Pair creation of bosons on a graph of five sites and seven bonds

The a are boson annihilation operators. Enclose the lowest eigenvalue E₀ of
  (a) H = 10a₁†a₁ + 16a₂†a₂ + 12a₃†a₃ + 12a₄†a₄ + 10a₅†a₅ + (4a₁a₂ + a₁a₃ + a₁a₄ + 4a₂a₅ − 2a₃a₄ + a₃a₅ + a₄a₅ + h.c.)
  (b) H = 4a₁†a₁ + 4a₂†a₂ + 4a₃†a₃ + 4a₄†a₄ + 4a₅†a₅ + (a₁a₂ + a₁a₃ + a₁a₄ + a₂a₅ + a₃a₄ + a₃a₅ + a₄a₅ + h.c.)
  (c) H = 11a₁†a₁ + 11a₂†a₂ + 11a₃†a₃ + 11a₄†a₄ + 11a₅†a₅ − (2a₁a₂ + 2a₁a₃ + 2a₁a₄ + 2a₂a₅ + 2a₃a₄ + 2a₃a₅ + 2a₄a₅ + h.c.)

Bounds are rounded outwards (lower ones down, upper ones up). Percentages come from the rounded numbers as printed.

(a) Write |A|² for A†A, and share each pair term between the squares of its two sites:
  |18a₁ + 3a₂† + a₃† + a₄†|² = 11 + 324a₁†a₁ + 9a₂†a₂ + a₃†a₃ + a₄†a₄ + (54a₁a₂ + 18a₁a₃ + 18a₁a₄ + 3a₃†a₂ + 3a₄†a₂ + a₄†a₃ + h.c.)
  |a₁† + 6a₂ + a₅†|² = 2 + a₁†a₁ + 36a₂†a₂ + a₅†a₅ + (6a₁a₂ + a₅†a₁ + 6a₂a₅ + h.c.)
  |a₁† + 22a₃ − 2a₄† + a₅†|² = 6 + a₁†a₁ + 484a₃†a₃ + 4a₄†a₄ + a₅†a₅ + (22a₁a₃ − 2a₄†a₁ + a₅†a₁ − 44a₃a₄ + 22a₃a₅ − 2a₅†a₄ + h.c.)
  |a₁† − 2a₃† + 22a₄ + a₅†|² = 6 + a₁†a₁ + 4a₃†a₃ + 484a₄†a₄ + a₅†a₅ − (2a₃†a₁ − 22a₁a₄ − a₅†a₁ + 44a₃a₄ + 2a₅†a₃ − 22a₄a₅ + h.c.)
  |3a₂† + a₃† + a₄† + 18a₅|² = 11 + 9a₂†a₂ + a₃†a₃ + a₄†a₄ + 324a₅†a₅ + (3a₃†a₂ + 3a₄†a₂ + 54a₂a₅ + a₄†a₃ + 18a₃a₅ + 18a₄a₅ + h.c.)
Subtracting these from H with weights 1/36, 5/12, 1/44, 1/44, 1/36 leaves R, where
  396R = −680 + 213a₁†a₁ + 198a₂†a₂ + 338a₃†a₃ + 338a₄†a₄ + 213a₅†a₅ + (18a₃†a₁ + 18a₄†a₁ − 183a₅†a₁ − 66a₃†a₂ − 66a₄†a₂ − 22a₄†a₃ + 18a₅†a₃ + 18a₅†a₄ + h.c.).
The quadratic part of 396R is 22|3a₂ − a₃ − a₄|² + (3/71)|71a₁ + 6a₃ + 6a₄ − 61a₅|² + (792/355)|3a₃ + 3a₄ + 5a₅|² + (1/115)|184a₃ − 41a₄|² + (6435/23)|a₄|², so E₀ ≥ −170/99 ≥ −1.7172.

For an upper bound, take (15 − 2a₁†a₂† − a₁†a₃† − a₁†a₄† − 2a₂†a₅† + a₃†a₄† − a₃†a₅† − a₄†a₅†)|0⟩. With amplitudes v₀ and vᵢⱼ, pair couplings g and frequencies ω, the energy is 2v₀Σ gᵢⱼvᵢⱼ + Σ (ωᵢ + ωⱼ)vᵢⱼ² over the squared norm. So ⟨H⟩ = [30·(−22) + 26·4 + 22 + 22 + 26·4 + 24 + 22 + 22]/238 = −10/7 ≤ −1.4285.

Hence −1.7172 ≤ E₀ ≤ −1.4285, a gap of 20% of the trial energy's depth below the vacuum (at 0). Numerically (uncertified) E₀ ≈ −1.6725, so the upper bound has 85% of the slack.

(b) Take
  |6a₁ + a₂† + a₃† + a₄†|² = 3 + 36a₁†a₁ + a₂†a₂ + a₃†a₃ + a₄†a₄ + (6a₁a₂ + 6a₁a₃ + 6a₁a₄ + a₃†a₂ + a₄†a₂ + a₄†a₃ + h.c.)
  |a₁† + 6a₂ + a₅†|² = 2 + a₁†a₁ + 36a₂†a₂ + a₅†a₅ + (6a₁a₂ + a₅†a₁ + 6a₂a₅ + h.c.)
  |a₁† + 6a₃ + a₄† + a₅†|² = 3 + a₁†a₁ + 36a₃†a₃ + a₄†a₄ + a₅†a₅ + (6a₁a₃ + a₄†a₁ + a₅†a₁ + 6a₃a₄ + 6a₃a₅ + a₅†a₄ + h.c.)
  |a₁† + a₃† + 6a₄ + a₅†|² = 3 + a₁†a₁ + a₃†a₃ + 36a₄†a₄ + a₅†a₅ + (a₃†a₁ + 6a₁a₄ + a₅†a₁ + 6a₃a₄ + a₅†a₃ + 6a₄a₅ + h.c.)
  |a₂† + a₃† + a₄† + 6a₅|² = 3 + a₂†a₂ + a₃†a₃ + a₄†a₄ + 36a₅†a₅ + (a₃†a₂ + a₄†a₂ + 6a₂a₅ + a₄†a₃ + 6a₃a₅ + 6a₄a₅ + h.c.)
Subtracting these from H with weights 1/12, 1/12, 1/12, 1/12, 1/12 leaves R, where
  12R = −14 + 9a₁†a₁ + 10a₂†a₂ + 9a₃†a₃ + 9a₄†a₄ + 9a₅†a₅ − (a₃†a₁ + a₄†a₁ + 3a₅†a₁ + 2a₃†a₂ + 2a₄†a₂ + 2a₄†a₃ + a₅†a₃ + a₅†a₄ + h.c.).
Its quadratic part is diagonally dominant, hence nonnegative, so E₀ ≥ −7/6 ≥ −1.1667.

For an upper bound, take (9 − a₁†a₂† − a₁†a₃† − a₁†a₄† − a₂†a₅† − a₃†a₄† − a₃†a₅† − a₄†a₅†)|0⟩. So ⟨H⟩ = [18·(−7) + 8 + 8 + 8 + 8 + 8 + 8 + 8]/88 = −35/44 ≤ −0.7954.

Hence −1.1667 ≤ E₀ ≤ −0.7954, a gap of 47% of the trial energy's depth below the vacuum (at 0). Numerically E₀ ≈ −0.9919, so the upper bound has 53% of the slack.

(c) Take
  |10a₁ − a₂† − a₃† − a₄†|² = 3 + 100a₁†a₁ + a₂†a₂ + a₃†a₃ + a₄†a₄ − (10a₁a₂ + 10a₁a₃ + 10a₁a₄ − a₃†a₂ − a₄†a₂ − a₄†a₃ + h.c.)
  |−a₁† + 10a₂ − a₅†|² = 2 + a₁†a₁ + 100a₂†a₂ + a₅†a₅ − (10a₁a₂ − a₅†a₁ + 10a₂a₅ + h.c.)
  |−a₁† + 10a₃ − a₄† − a₅†|² = 3 + a₁†a₁ + 100a₃†a₃ + a₄†a₄ + a₅†a₅ − (10a₁a₃ − a₄†a₁ − a₅†a₁ + 10a₃a₄ + 10a₃a₅ − a₅†a₄ + h.c.)
  |−a₁† − a₃† + 10a₄ − a₅†|² = 3 + a₁†a₁ + a₃†a₃ + 100a₄†a₄ + a₅†a₅ + (a₃†a₁ − 10a₁a₄ + a₅†a₁ − 10a₃a₄ + a₅†a₃ − 10a₄a₅ + h.c.)
  |−a₂† − a₃† − a₄† + 10a₅|² = 3 + a₂†a₂ + a₃†a₃ + a₄†a₄ + 100a₅†a₅ + (a₃†a₂ + a₄†a₂ − 10a₂a₅ + a₄†a₃ − 10a₃a₅ − 10a₄a₅ + h.c.)
Subtracting these from H with weights 1/10, 1/10, 1/10, 1/10, 1/10 leaves R, where
  10R = −14 + 7a₁†a₁ + 8a₂†a₂ + 7a₃†a₃ + 7a₄†a₄ + 7a₅†a₅ − (a₃†a₁ + a₄†a₁ + 3a₅†a₁ + 2a₃†a₂ + 2a₄†a₂ + 2a₄†a₃ + a₅†a₃ + a₅†a₄ + h.c.).
Its quadratic part is diagonally dominant, hence nonnegative, so E₀ ≥ −7/5 = −1.4.

For an upper bound, take (11 + a₁†a₂† + a₁†a₃† + a₁†a₄† + a₂†a₅† + a₃†a₄† + a₃†a₅† + a₄†a₅†)|0⟩. So ⟨H⟩ = [22·(−14) + 22 + 22 + 22 + 22 + 22 + 22 + 22]/128 = −77/64 ≤ −1.2031.

Hence −1.4 ≤ E₀ ≤ −1.2031, a gap of 16% of the trial energy's depth below the vacuum (at 0). Numerically E₀ ≈ −1.3500, so the upper bound has 75% of the slack.